Casimir bounds for a Heisenberg magnet in a field on an infinite chain of linked squares

Site i has spin sᵢ and spin vector Sᵢ (ħ = 1). H is the sum of h over all shifts of the site numbers by multiples of 4. Enclose the ground-state energy per cell, e₀, for
  (a) h = S₁·S₂ + S₁·S₃ + S₂·S₄ + S₃·S₄ + S₄·S₅ − 5(S₁ᶻ + S₂ᶻ + S₃ᶻ + S₄ᶻ), with all spins 3/2
  (b) h = S₁·S₂ + S₁·S₃ + S₂·S₄ + S₃·S₄ + 2S₄·S₅ − (7/2)(S₁ᶻ + S₂ᶻ + S₃ᶻ + S₄ᶻ), with spin 1 on sites 1 and 4; 1/2 on sites 2 and 3

Bounds are rounded outwards (lower ones down, upper ones up). Percentages come from the rounded numbers as printed.

(a) Giving each term its own lowest eigenvalue, e₀ ≥ −195/4. Larger blocks can do better, and the addition of angular momenta solves some of them. Translates of a term count as the same term.

Two groups of sites whose spins add up to p and q have, at total spin S, a scalar product of at least [S(S+1) − p(p+1) − q(q+1)]/2. When a block's field μ equals one of its allowed values of S, S(S+1)/2 − μS is least there. Allowing single bonds to take shares of the field, write h as the sum of the left sides in
  −S₂ᶻ ≥ −3/2
  −S₃ᶻ ≥ −3/2
  S₅·S₄ − (S₄ + S₅)ᶻ ≥ (2 − 2·(15/4))/2 − 1 = −15/4
  S₁·S₂ − 2(S₁ + S₂)ᶻ ≥ (6 − 2·(15/4))/2 − 4 = −19/4
  S₁·S₃ − 2(S₁ + S₃)ᶻ ≥ −19/4
  S₂·S₄ − 2(S₂ + S₄)ᶻ ≥ −19/4
  S₃·S₄ − 2(S₃ + S₄)ᶻ ≥ −19/4
The shared terms add up: −1 − 1·2 − 1·2 = −5 for S₂ᶻ, S₃ᶻ, S₁ᶻ, S₄ᶻ. So e₀ ≥ −103/4 = −25.75.

Allowing stars (a site with some of its neighbours), write h as the sum of the left sides in
  S₅·S₄ − 2(S₄ + S₅)ᶻ ≥ −19/4
  (1/6)[S₁·S₂ − 2(S₁ + S₂)ᶻ] ≥ (1/6)[(6 − 2·(15/4))/2 − 4] = −19/24
  (1/6)[S₁·S₃ − 2(S₁ + S₃)ᶻ] ≥ −19/24
  (1/3)[S₂·S₄ − 2(S₂ + S₄)ᶻ] ≥ (1/3)[(6 − 2·(15/4))/2 − 4] = −19/12
  (1/3)[S₃·S₄ − 2(S₃ + S₄)ᶻ] ≥ −19/12
  (7/12)[S₁·(S₂ + S₃) − (5/2)(S₁ + S₂ + S₃)ᶻ] ≥ (7/12)[(35/4 − 15/4 − 12)/2 − 25/4] = −91/16
  (1/4)[S₁·(S₂ + S₃) − (7/2)(S₁ + S₂ + S₃)ᶻ] ≥ (1/4)[(63/4 − 15/4 − 12)/2 − 49/4] = −49/16
  (2/3)[S₄·(S₂ + S₃) − (5/2)(S₂ + S₃ + S₄)ᶻ] ≥ (2/3)[(35/4 − 15/4 − 12)/2 − 25/4] = −13/2
Here −1·2 − (1/6)·2 − (1/6)·2 − (7/12)·(5/2) − (1/4)·(7/2) = −5 for S₁ᶻ; −1·2 − (1/3)·2 − (1/3)·2 − (2/3)·(5/2) = −5 for S₄ᶻ; 1/6 + 7/12 + 1/4 = 1 for S₁·S₂, S₁·S₃; −(1/6)·2 − (1/3)·2 − (7/12)·(5/2) − (1/4)·(7/2) − (2/3)·(5/2) = −5 for S₂ᶻ, S₃ᶻ; 1/3 + 2/3 = 1 for S₂·S₄, S₃·S₄. So e₀ ≥ −99/4 = −24.75.

Allowing bipartite blocks (two groups with every bond between them), write h as the sum of the left sides in
  (5/6)[S₅·S₄ − (S₄ + S₅)ᶻ] ≥ (5/6)[(2 − 2·(15/4))/2 − 1] = −25/8
  (1/6)[S₅·S₄ − 2(S₄ + S₅)ᶻ] ≥ −19/24
  (1/3)[S₁·(S₂ + S₃) − (7/2)(S₁ + S₂ + S₃)ᶻ] ≥ (1/3)[(63/4 − 15/4 − 12)/2 − 49/4] = −49/12
  (1/3)[S₄·(S₂ + S₃) − (7/2)(S₂ + S₃ + S₄)ᶻ] ≥ −49/12
  (2/3)[(S₁ + S₄)·(S₂ + S₃) − 4(S₁ + S₂ + S₃ + S₄)ᶻ] ≥ (2/3)[(20 − 2·12)/2 − 16] = −12
Here 5/6 + 1/6 = 1 for S₄·S₅; −5/6 − (1/6)·2 − (1/3)·(7/2) − (2/3)·4 = −5 for S₁ᶻ, S₄ᶻ; 1/3 + 2/3 = 1 for S₁·S₂, S₁·S₃, S₂·S₄, S₃·S₄; −(1/3)·(7/2) − (1/3)·(7/2) − (2/3)·4 = −5 for S₂ᶻ, S₃ᶻ. So e₀ ≥ −289/12 ≥ −24.0834.

For an upper bound, take the state, repeated every four sites, with
  S₂ + S₃ (spin 3) and S₁ + S₄ (spin 3) coupled to spin 4 up, with scalar product −2 and ⟨S₁ᶻ⟩ = ⟨S₂ᶻ⟩ = ⟨S₃ᶻ⟩ = ⟨S₄ᶻ⟩ = 1
In a group of sites at its largest spin p, Sᵢ acts as sᵢ/p times the group's spin, and an inner bond gives sᵢsⱼ. The moments follow from a rule: if spins p and q are coupled to total spin S with Sᶻ = S, the first has the mean z component [S(S+1) + p(p+1) − q(q+1)]/(2S + 2). A bond between separate factors of the state gives ⟨Sᵢᶻ⟩⟨Sⱼᶻ⟩. This gives ⟨h⟩ = −1/2 − 1/2 − 1/2 − 1/2 + 1 − 5·4 = −21.

Hence −24.0834 ≤ e₀ ≤ −21, a gap of 15% of the trial energy's depth below the spectrum's mean (at 0).

(b) Term by term, e₀ ≥ −37/2.

If the spins of two groups of sites add up to p ≥ q, the scalar product of their spin vectors is at least −q(p + 1). Allowing single bonds to take shares of the field, write h as the sum of the left sides in
  (1/2)(−S₂ᶻ) ≥ −1/4
  (1/2)(−S₃ᶻ) ≥ −1/4
  (3/2)S₅·S₄ ≥ −(3/2)·1·2 = −3
  (1/2)[S₅·S₄ − (S₄ + S₅)ᶻ] ≥ (1/2)[(2 − 2·2)/2 − 1] = −1
  S₁·S₂ − (3/2)(S₁ + S₂)ᶻ ≥ (15/4 − 2 − 3/4)/2 − 9/4 = −7/4
  S₁·S₃ − (3/2)(S₁ + S₃)ᶻ ≥ −7/4
  S₂·S₄ − (3/2)(S₂ + S₄)ᶻ ≥ (15/4 − 3/4 − 2)/2 − 9/4 = −7/4
  S₃·S₄ − (3/2)(S₃ + S₄)ᶻ ≥ −7/4
Here −1/2 − 1·(3/2) − 1·(3/2) = −7/2 for S₂ᶻ, S₃ᶻ, S₁ᶻ, S₄ᶻ; 3/2 + 1/2 = 2 for S₄·S₅. So e₀ ≥ −23/2 = −11.5.

Allowing stars, write h as the sum of the left sides in
  (1/4)S₅·(S₄ + S₆ + S₇) ≥ −(1/4)·1·3 = −3/4
  (3/4)[S₅·(S₄ + S₆ + S₇) − 2(S₄ + S₅ + S₆ + S₇)ᶻ] ≥ (3/4)[(6 − 2 − 6)/2 − 4] = −15/4
  S₄·(S₂ + S₃ + S₅) − 2(S₂ + S₃ + S₄ + S₅)ᶻ ≥ (6 − 2 − 6)/2 − 4 = −5
Here 1/4 + 3/4 + 1 = 2 for S₄·S₅; 1/4 + 3/4 = 1 for S₁·S₂, S₁·S₃; −(3/4)·2 − 1·2 = −7/2 for S₁ᶻ, S₄ᶻ, S₂ᶻ, S₃ᶻ. So e₀ ≥ −19/2 = −9.5. Allowing bipartite blocks gains nothing.

For an upper bound, take the state, repeated every four sites, with
  S₄ and S₅ coupled to spin 1 up, with scalar product −1 and ⟨S₄ᶻ⟩ = ⟨S₅ᶻ⟩ = 1/2
  S₂ᶻ = S₃ᶻ = 1/2
This gives ⟨h⟩ = (1/2)·(1/2) + (1/2)·(1/2) + (1/2)·(1/2) + (1/2)·(1/2) + 2·(−1) − (7/2)·2 = −8.

Hence −9.5 ≤ e₀ ≤ −8, a gap of 19% of the trial energy's depth below the spectrum's mean (at 0). A ring of 8 sites gives −8.427 (uncertified).